The ground-state spin of spins 5/2 on a polyhedron of 10 triangles and 1 octagon

All 10 sites have spin s = 5/2. H = Σ J Sᵢ·Sⱼ over 19 bonds:
J = 2 on 1–9, 5–7, 7–9
J = 1 on 2–3, 2–9, 3–4, 3–7, 3–9, 4–7, 6–7, 6–8, 7–8, 8–9, 8–10, 9–10
J = −1 on 1–2, 1–10, 4–5, 5–6
Without diagonalizing, which total spin from 0 to 25 has the least energy E(S)? M is the total Sᶻ.

Bounds are rounded outwards (lower ones down, upper ones up). Differences and the percentage come from the printed bounds.

Lieb–Mattis fails on the loop 2–3–9–2, with its 3 antiferromagnetic bonds. A best collinear state turns 4, 5, 6, 9 down and frustrates 2–3, 3–7, 7–8, 8–10, for an energy −137.5 + 2×25 = −87.5 and |M| = 5. Others tie with it at |M| = 0.

S(A) sums the spins on the sites A, and a ⊗ b → c gives the sizes of two spins and of their sum. In a coupled state Sᵢ acts as gᵢS(A) (projection theorem), with g = 1 at first. Joining A to B adds the energy K times the product S(A)·S(B), where K = Σ J gᵢgⱼ over the bonds between them:
  Align S(1,2,7,10) to 10: g = 1/4, inner bonds −2×1×6.25 = −12.5.
  Align S(3,8) to 5: g = 1/2.
  Align S(4,5,6,9) to 10: g = 1/4, inner bonds −2×1×6.25 = −12.5.
  S(1,2,7,10) with S(4,5,6,9), 10 ⊗ 10 → 4: product (20 − 110 − 110)/2 = −100, K = 3×2×(1/4)×(1/4) + 4×1×(1/4)×(1/4) = 0.625, energy −62.5; g scales by 1/2 and 1/2.
  S(1,2,4,5,6,7,9,10) with S(3,8), 4 ⊗ 5 → 1: product (2 − 20 − 30)/2 = −24, K = 8×1×(1/8)×(1/2) = 0.5, energy −12.
So min E ≤ −2×12.5 − 62.5 − 12 = −99.5, with S = 1. A matrix-product state certifies E(2) ≤ −104.64. Any sector with a lower bound above that is out.

Split H − 8M into solvable pieces, whose minima add up to a lower bound. M′ is a piece's own M:
  −S₁·S₂ is least at 5/2 ⊗ 5/2 → 5: −6.25; likewise S₁·S₁₀, S₄·S₅ and S₅·S₆
  S₂·S₃ − 4M′ is least at 5/2 ⊗ 5/2 → 3: −2.75 − 4×3 = −14.75; likewise S₃·S₄, S₆·S₈ and S₈·S₁₀
  S₇·S(4,5) − 4M′ is least at 5/2 ⊗ 5 → 7/2: −11.5 − 4×(7/2) = −25.5; likewise S₇·S(5,6), S₉·S(1,2) and S₉·S(1,10)
  0.5 S(3,7,9)² is least at spin 1/2: 0.5×0.75 = 0.375; likewise S(7,8,9)²
Bonds in several pieces get their full J: 2×1 = 2 on 1–9, 7–9 (and bonds equivalent by symmetry). The pieces' fields total 2×4 = 8 on every site. Subtract the squares' s(s+1) terms, 26.25. The sum is −4×6.25 − 4×14.75 − 4×25.5 + 2×0.375 − 26.25 = −211.5, so at M = S, E(S) ≥ −211.5 + 8S. That reaches −104.64 at S ≈ 13.36, and excludes S ≥ 14.

A moment bound minimizes ⟨H⟩ requiring only ⟨O†O⟩ ≥ 0 for spin polynomials O of a given degree (at degree 3, scalars and vectors on connected sites), and that S² acts as S(S+1) in the moments used. Optimality adds two facts about a sector's lowest state: ⟨[H, Sᵢ·Sⱼ×Sₖ]⟩ = 0, and ⟨[O, [H, O]]⟩ ≥ 0 for O = Σ c Sᵢ·Sⱼ. Certified bounds on E(S) (costs are for S = 2), with a dash where one wasn't run:
S | multiplets | degree 1 (16 moments, <0.1 s) ≥ | degree 2 (308, 0.2 s) ≥ | + optimality (308, 0.4 s) ≥ | + degree 3 (2045, 5 s) ≥ | trial ≤
0 | 70,146 | −132.80 | −104.85 | −104.79 | −104.43 | –
1 | 204,050 | −133.21 | −105.20 | −105.12 | −104.69 | −104.58
2 | 319,725 | −133.19 | −105.30 | −105.20 | −104.73 | −104.64
3 | 407,925 | −132.86 | −105.13 | −105.01 | −104.51 | −104.42
4 | 463,155 | −132.17 | −104.63 | −104.48 | – | –
5 | 484,155 | −131.08 | −103.73 | – | – | –
6 | 473,670 | −129.70 | −102.41 | – | – | –
7 | 437,590 | −128.07 | −100.77 | – | – | –
8 | 383,670 | −126.19 | −98.82 | – | – | –
9 | 320,166 | −124.05 | −96.58 | – | – | –
10 | 254,639 | −121.64 | −94.03 | – | – | –
11 | 193,095 | −118.95 | −91.16 | – | – | –
12 | 139,545 | −115.96 | −87.94 | – | – | –
13 | 95,985 | −112.67 | −84.35 | – | – | –
The spins not listed are already excluded.

Degree 1 removes none; degree 2 removes S = 4 to 13; optimality removes none; degree 3 removes S = 0 and 3. E(2) is enclosed to 0.09 (0.086% of 104.64). The bounds don't decide between S = 1 and 2. The trial energy for S = 1 is 0.06 above that for 2, and E(1) is enclosed to 0.11. The collinear 0 and 5 are ruled out.

Uncertified mean ⟨Sᶻᵢ⟩ at M = S = 2 in the last relaxation (trial state in brackets): 0.50 (0.50) on {1,5}, 0.99 (1.00) on {2,4,6,10}, −1.51 (−1.54) on {3,8}, 0.02 (0.03) on {7,9}. Over all sites they add up to M, apart from rounding.